Ground-state bootstrap of a chain of double wells

On the whole of ℝ⁴, with ħ = 1, H = ½(p_x² + p_y² + p_z² + p_w²) + V and
  V = −0.5(x² + y² + z² + w²) + 0.25(x⁴ + y⁴ + z⁴ + w⁴) + 3[(x² − y²)² + (y² − z²)² + (z² − w²)²] − 0.5(x + y + z + w).
Bound the ground energy E₀ on both sides.

Bounds, including derived ones, are rounded outwards (lower ones down, upper ones up). Widths and growth factors come from the printed numbers.

Expanded, V = 3.25x⁴ − 6x²y² + 6.25y⁴ − 6y²z² + 6.25z⁴ − 6z²w² + 3.25w⁴ − 0.5x² − 0.5y² − 0.5z² − 0.5w² − 0.5x − 0.5y − 0.5z − 0.5w. The ground state is invariant under (x, y, z, w) → (w, z, y, x). The partial derivatives of V are
  V_x = 13x³ − 12xy² − x − 0.5
  V_y = −12x²y + 25y³ − 12yz² − y − 0.5
  V_z = −12y²z + 25z³ − 12zw² − z − 0.5
  V_w = −12z²w + 13w³ − w − 0.5
Stationarity, ⟨[H, O]⟩ = 0, gives
  O = xp_x: ⟨p_x²⟩ = 13⟨x⁴⟩ − 12⟨x²y²⟩ − ⟨x²⟩ − 0.5⟨x⟩
  O = yp_y: ⟨p_y²⟩ = −12⟨x²y²⟩ + 25⟨y⁴⟩ − 12⟨y²z²⟩ − ⟨y²⟩ − 0.5⟨y⟩
  O = p_x: 13⟨x³⟩ − 12⟨xy²⟩ − ⟨x⟩ − 0.5 = 0
  O = p_y: −12⟨x²y⟩ + 25⟨y³⟩ − 12⟨yz²⟩ − ⟨y⟩ − 0.5 = 0
  O = xp_y − yp_x: −25⟨x³y⟩ + 37⟨xy³⟩ − 12⟨xyz²⟩ − 0.5⟨x⟩ + 0.5⟨y⟩ = 0
  O = xp_z − zp_x: −13⟨x³z⟩ + 25⟨xz³⟩ − 12⟨xzw²⟩ − 0.5⟨x⟩ + 0.5⟨z⟩ = 0
So E₀ = ⟨ε⟩, with ε = 9.75x⁴ − 18x²y² + 18.75y⁴ − 18y²z² + 18.75z⁴ − 18z²w² + 9.75w⁴ − x² − y² − z² − w² − 0.75x − 0.75y − 0.75z − 0.75w.

Every state has ⟨O†O⟩ ≥ 0, and the ground state also has ⟨O†[H, O]⟩ ≥ 0, as O cannot lower its energy. For O = ∂_x + W, with a polynomial W, these are ⟨P⟩ ≥ 0 and ⟨N⟩ ≥ 0, where
  P = xV_x + W² − W_x, N = ½V_xx − 2WV_x + 0.5|∇W|², and likewise in the other variables.

From below:
  O = ∂_x − 0.1 + 0.4x + 0.5x² − 0.5y²: P₁ = 13.25x⁴ − 12.5x²y² + 0.25y⁴ + 0.4x³ − 0.4xy² − 0.94x² + 0.1y² − 1.58x − 0.39
  O = ∂_y + 0.4y − 0.2x² + 0.5y² − 0.2z²: P₂ = 0.04x⁴ − 12.2x²y² + 0.08x²z² + 25.25y⁴ − 12.2y²z² + 0.04z⁴ − 0.16x²y + 0.4y³ − 0.16yz² − 0.84y² − 1.5y − 0.4
  O = ∂_z + 0.4z − 0.2y² + 0.5z² − 0.2w²: P₃ = 0.04y⁴ − 12.2y²z² + 0.08y²w² + 25.25z⁴ − 12.2z²w² + 0.04w⁴ − 0.16y²z + 0.4z³ − 0.16zw² − 0.84z² − 1.5z − 0.4
  O = ∂_w − 0.1 + 0.4w − 0.5z² + 0.5w²: P₄ = 0.25z⁴ − 12.5z²w² + 13.25w⁴ − 0.4z²w + 0.4w³ + 0.1z² − 0.94w² − 1.58w − 0.39
  ε − 0.5P₁ − 0.5P₂ − 0.5P₃ − 0.5P₄ = 3.105x⁴ − 5.65x²y² − 0.04x²z² + 5.98y⁴ − 5.8y²z² − 0.04y²w² + 5.98z⁴ − 5.65z²w² + 3.105w⁴ − 0.2x³ + 0.08x²y + 0.2xy² − 0.2y³ + 0.08y²z + 0.08yz² − 0.2z³ + 0.2z²w + 0.08zw² − 0.2w³ − 0.53x² − 0.63y² − 0.63z² − 0.53w² + 0.04x + 0.04w + 0.79
This is −0.9 plus a sum of squares, whose exact Gram matrix has size 9.
Hence E₀ ≥ −0.9.

From above:
  O = ∂_x + 8.2x + 0.2y: N₅ = −213.2x⁴ − 5.2x³y + 196.8x²y² + 4.8xy³ + 35.9x² + 0.4xy − 6y² + 8.2x + 0.2y + 33.14
  O = ∂_y + 0.2x + 11y + 0.1z: N₆ = 4.8x³y + 264x²y² + 2.4x²yz − 10xy³ + 4.8xyz² − 550y⁴ − 5y³z + 264y²z² + 2.4yz³ − 6x² + 0.4xy + 59.5y² + 0.2yz − 6z² + 0.2x + 11y + 0.1z + 60.025
  O = ∂_z + 0.1y + 11z + 0.2w: N₇ = 2.4y³z + 264y²z² + 4.8y²zw − 5yz³ + 2.4yzw² − 550z⁴ − 10z³w + 264z²w² + 4.8zw³ − 6y² + 0.2yz + 59.5z² + 0.4zw − 6w² + 0.1y + 11z + 0.2w + 60.025
  O = ∂_w + 0.2z + 8.2w: N₈ = 4.8z³w + 196.8z²w² − 5.2zw³ − 213.2w⁴ − 6z² + 0.4zw + 35.9w² + 0.2z + 8.2w + 33.14
  −ε − 0.056N₅ − 0.042N₆ − 0.042N₇ − 0.056N₈ − 0.03V_x − 0.01V_y − 0.01V_z − 0.03V_w = 2.1892x⁴ + 0.0896x³y − 4.1088x²y² − 0.1008x²yz + 0.1512xy³ − 0.2016xyz² + 4.35y⁴ + 0.1092y³z − 4.176y²z² − 0.2016y²zw + 0.1092yz³ − 0.1008yzw² + 4.35z⁴ + 0.1512z³w − 4.1088z²w² + 0.0896zw³ + 2.1892w⁴ − 0.39x³ + 0.12x²y + 0.36xy² − 0.25y³ + 0.12y²z + 0.12yz² − 0.25z³ + 0.36z²w + 0.12zw² − 0.39w³ − 0.7584x² − 0.0392xy − 0.911y² − 0.0168yz − 0.911z² − 0.0392zw − 0.7584w² + 0.3124x + 0.2826y + 0.2826z + 0.3124w − 8.71378
This is −14.4 plus a sum of squares, whose exact Gram matrix has size 12.
Hence E₀ ≤ 14.4.

Give weight 1 to x, y, z and w and weight 2 to each momentum. Both conditions, for all O up to a total weight, and stationarity, for products of two such O, form a semidefinite program in the moments. Its least and greatest ⟨H⟩ bound E₀, and its duals are checked exactly. The width between the bounds is relative to the zero-point energy, E₀ − min V ≈ 6.45.

constraints | free moments | lower | upper | width | seconds
⟨V⟩ with position moments only | 37 | −3.2069 | none | — | 0.08
weight 2, without ⟨O†[H, O]⟩ ≥ 0 | 33 | −0.56 | none | — | 0.1
weight 2 (19 operators) | 53 | −0.56 | 12.85 | 2.1 | 0.3
weight 3 (55 operators) | 205 | 3.159 | 4.61 | 0.22 | 4

Trial states give E₀ ≤ 3.32 (Hartree product) and E₀ ≤ 3.241 (20 oscillator states a variable).

With constraints left out at weight 3, each bound's distance from the opposite end of the best interval, [3.159, 3.241], grows by the factor in brackets:

restriction | lower | upper
momenta appear in no product | 3.12 (×1.5) | 12.83 (×6.7)
no O above weight 2 mixes variables | 2.68 (×6.8) | 5.45 (×1.6)
⟨O†O⟩ only without momenta | −3.31 (×80) | 10.21 (×4.9)
⟨O†[H, O]⟩ ≥ 0 only to weight 2, stationarity kept | −0.56 (×46) | 12.85 (×6.7)
⟨O†O⟩ only to weight 2 | −0.56 (×46) | 11.54 (×5.8)

The same constraints bound other means. The further columns are uncertified.

mean of | certified at weight 3 | a loose optimum at weight 2, without ⟨O†[H, O]⟩ ≥ 0 | Hartree product state
x | [0.002, 0.27] | 0.016 | 0.12
y | [−0.05, 0.25] | 0.0086 | 0.085
x² | [0.23, 0.43] | 1.18 | 0.25
y² | [0.19, 0.40] | 1.18 | 0.21
xy | [−0.07, 0.11] | 0.011 | 0.0100
yw | [−0.11, 0.14] | 0.00022 | 0.0100
x⁴ | [0.16, 0.56] | 1.38 | 0.16
p_x² | [1.04, 1.58] | 0.21 | 1.13

The covariance of x and y is in [−0.14, 0.13], which leaves its sign open. The variance of x is at least 0.157, so the dipole sum rule makes its polarizability at least 4 × 0.157² ≥ 0.098. The harmonic approximation min V + ½Σω, with min V ≈ −3.207 and ω ≈ 1.81, 4.82, 8.45, 10.94, gives 9.803, which is provably too high.